A band-filling lower bound for the Kondo lattice model on the honeycomb lattice with second-neighbour bonds at n = 2/3

Spin-½ electrons move on an infinite two-dimensional lattice with sites A and B in each cell. Each site i also has a localized spin ½, labelled i′. Each cell's bonds, with the far end's cell offset in brackets, are of two types:
  α (first neighbours): A–B, B–A(1,0), B–A(0,1), with t = 1
  β (second neighbours): A–A(1,0), B–B(1,0), A–A(0,1), B–B(0,1), A–A(1,−1), B–B(1,−1), with t = 0.25
Each site has nine bonds.

  H = −Σ_bonds t T_ij + Σ_sites J_K S_i·S_i′,

with T_ij = Σ_σ (c†_iσ c_jσ + h.c.), n_i = n_i↑ + n_i↓ and S_i the spin at i. Here J_K = 4. There are n = 2/3 electrons per site, or 4/3 per cell, and e is the ground-state energy per site. How well does Pauli's principle for composite fermions bound e?

Bounds are rounded outwards (lower ones down, upper ones up). Gaps and percentages come from the printed numbers.

All sites are equivalent, so a ground state averaged over lattice symmetries and spin rotations has ⟨n_iσ⟩ = 1/3. Let F_i = (S_i′·σ)c_i, with σ the Pauli matrices, and y = S_i·S_i′. Summed over spin, c†F = 2y and F†F = (3/4)n_i − 2y. The mean anticommutators are 1 for c and 3/4 − 2⟨y⟩ for F, with no cross term, and ⟨y⟩ ≥ −1/2 makes the latter at most 7/4. For any μ and λ, H − (μ − 3λ/4)N is a quadratic form in (c, F), and each level ε of the hopping matrix gives it the block [[ε − μ, 1 + λ/2], [1 + λ/2, λ]]. Since 0 ≤ A†A ≤ {A, A†} for any sum A of these operators, the matching block of occupations lies between 0 and diag(1, 7/4). Its least energy f is the sum of the negative eigenvalues of that diagonal matrix times the form's block. They solve E² − τE + D = 0, with τ the product's trace and D its determinant. With both spins,
  e ≥ (2/3)μ − 0.5λ + 2 avg f(ε),
where avg is the mean over the levels.

At wave vector k the levels solve ε² + (cos k₁ + cos k₂ + cos(k₁ − k₂))ε − 2.625 − 1.75 cos k₁ − 1.75 cos k₂ + 0.125 cos 2k₁ + 0.25 cos(k₁ + k₂) − 1.75 cos(k₁ − k₂) + 0.125 cos 2k₂ + 0.25 cos(2k₁ − k₂) + 0.25 cos(k₁ − 2k₂) + 0.125 cos(2k₁ − 2k₂) = 0. Let w sum the products of t over the walks of j steps from A to each site. By j:
    1: 1 on B(−1,0), B(0,−1), B; 0.25 on A(−1,0), A(−1,1), A(0,−1), A(0,1), A(1,−1), A(1,0). Σw² = 3.375.
    2: 3.375 on A; 1.125 on 6 sites; 1 on 6 sites; 0.5 on 6 sites; 0.125 on 6 sites; 0.0625 on 6 sites. Σw² = 3405/128.
The moment M_j = avg ε^j is (−1)^j w at the start, and M_2j = Σw². These and longer walks give M_1 = 0, M_2 = 3.375, M_3 = −4.6875, M_4 = 3405/128, M_5 ≈ −80.039, M_6 ≈ 332.91, M_7 ≈ −1245.8 and M_8 ≈ 5018.5. Numbers marked ≈ are rounded from exact fractions, which the later steps use.

A site's |t| add up to 4.5, so x = ε/4.5 lies in [−1, 1], and any polynomial p(x) ≤ f there gives a bound. It suffices that p ≤ 0, p ≤ τ and p² − τp + D ≥ 0, which exact root isolation confirms. The mean of x^j is M_j/4.5^j, shown rounded where it is long.
  μ = −1.9, λ = 0.4: τ = ε + 2.6, D = 0.7ε − 1.19, p = −1.406x² + 1.5x − 0.401, and −22/15 + 2(−0.401 − 1.406 × 1/6) gives e ≥ −2.7374.
  μ = −1.8, λ = 0.5: τ = ε + 2.675, D = 0.875ε − 1.159375, p = −0.122x⁴ − 0.411x³ − 1.623x² + 1.667x − 0.381, and −1.45 + 2(−0.381 − 1.623 × 1/6 − 0.411 × (−25/486) − 0.122 × 0.064872) gives e ≥ −2.7266.
  μ = −1.8, λ = 0.5: τ = ε + 2.675, D = 0.875ε − 1.159375, p = −1.574x⁶ − 3.2x⁵ − 1.571x⁴ + 0.061x³ − 1.317x² + 1.659x − 0.382, and −1.45 + 2(−0.382 − 1.317 × 1/6 + 0.061 × (−25/486) − 1.571 × 0.064872 − 3.2 × (−0.043375) − 1.574 × 0.040092) gives e ≥ −2.7118.
For the last, with each entry rounded from its exact value:
ε | τ | D | roots | f | p
−4.5 | −1.825 | −5.097 | −3.348, 1.523 | −3.348 | −3.364
−3.375 | −0.700 | −4.113 | −2.408, 1.708 | −2.408 | −2.411
−2.25 | 0.425 | −3.128 | −1.569, 1.994 | −1.569 | −1.571
−1.125 | 1.550 | −2.144 | −0.882, 2.432 | −0.882 | −0.883
0 | 2.675 | −1.159 | −0.380, 3.055 | −0.380 | −0.382
1.125 | 3.800 | −0.175 | −0.046, 3.846 | −0.046 | −0.058
2.25 | 4.925 | 0.809 | 0.170, 4.755 | 0 | −0.097
3.375 | 6.050 | 1.794 | 0.313, 5.737 | 0 | −1.389
4.5 | 7.175 | 2.778 | 0.411, 6.764 | 0 | −6.324

Upper bounds come from trial states. Uncorrelated sites, filled at random so as to minimize just the on-site terms, have energy −2. A Fermi sea among frozen local spins (hardly any net spin) gives e ≤ −1.7109. Separate strips holding 4/9 of the bonds, in matrix-product states of bond dimension 120, give e ≤ −2.4063. A gap is the distance from a lower bound to −2.4063, relative to the energy −2 + 2.4063 = 0.4063 gained over the uncorrelated sites.

Higher degrees use longer walks:
highest degree allowed | μ | λ | lower bound | gap | seconds
2 | −1.9 | 0.4 | −2.7374 | 81% | 0.1
4 | −1.8 | 0.5 | −2.7266 | 79% | 0.1
6 | −1.8 | 0.5 | −2.7118 | 75% | 0.2
8 | −1.73 | 0.45 | −2.6957 | 71% | 0.2
12 | −1.73 | 0.45 | −2.6935 | 71% | 0.4
16 | −1.72 | 0.45 | −2.6930 | 71% | 0.6
24 | −1.71 | 0.45 | −2.6930 | 71% | 3

Bounding the two parts of H separately gives −1.5084 for the free band (at degree 24) and −2 for the on-site term, or −3.5084 together, a gap of 271%. The table's last row closes 74% of that. With λ = 0, which leaves out the identity for F†F, degree 24 gives −2.9963 in place of −2.6930.

Anderson's bound instead spreads one cell of H − μN over equivalent terms of an operator h on the sites A00 B00 A01 A10, numbered from 1, and takes its lowest level over all particle numbers. Sites are named by position, so B10 is site B of cell (1,0). The best weights, at μ = −1.83, round to
  h = −3(T_12 + T_23 + T_24)/3 − 1.5(T_13 + T_14 + T_34)/3 + 4.54(S_1·S_1′ + S_3·S_3′ + S_4·S_4′)/3 + 3.46 S_2·S_2′ + 2(n_1 + n_3 + n_4)/3 + 1.66 n_2.
With 0, 1, 2, … electrons the lowest levels are about 0.00, −2.52, −3.487, −3.487, −3.487, −1.89, 0.16, 2.47, 7.32. The proved minimum gives e ≥ [−3.4871 − 1.83 × 4/3]/2 ≥ −2.9636. A separate certificate, not shown, has less rounded coefficients, and its own minimum over all particle numbers gives −2.9635.
Below, J_K varies, and new upper bounds are from mean-field states or uncorrelated sites.
J_K | separate parts | degree 24 | cluster | upper bound
1 | −2.0084 | −1.6469 | −2.1928 | −1.5151
2 | −2.5084 | −1.9294 | −2.3878 | −1.5620
4 | −3.5084 | −2.6930 | −2.9635 | −2.4063
8 | −5.5084 | −4.5256 | −4.6351 | −4.0000
16 | −9.5084 | −8.4389 | −8.4654 | −8.0000
The cluster never beats the degree-24 bound here.

Result: −2.6930 ≤ e ≤ −2.4063, a gap of 71%. The lower bound comes from band filling at degree 16, by a separate certificate that is not shown.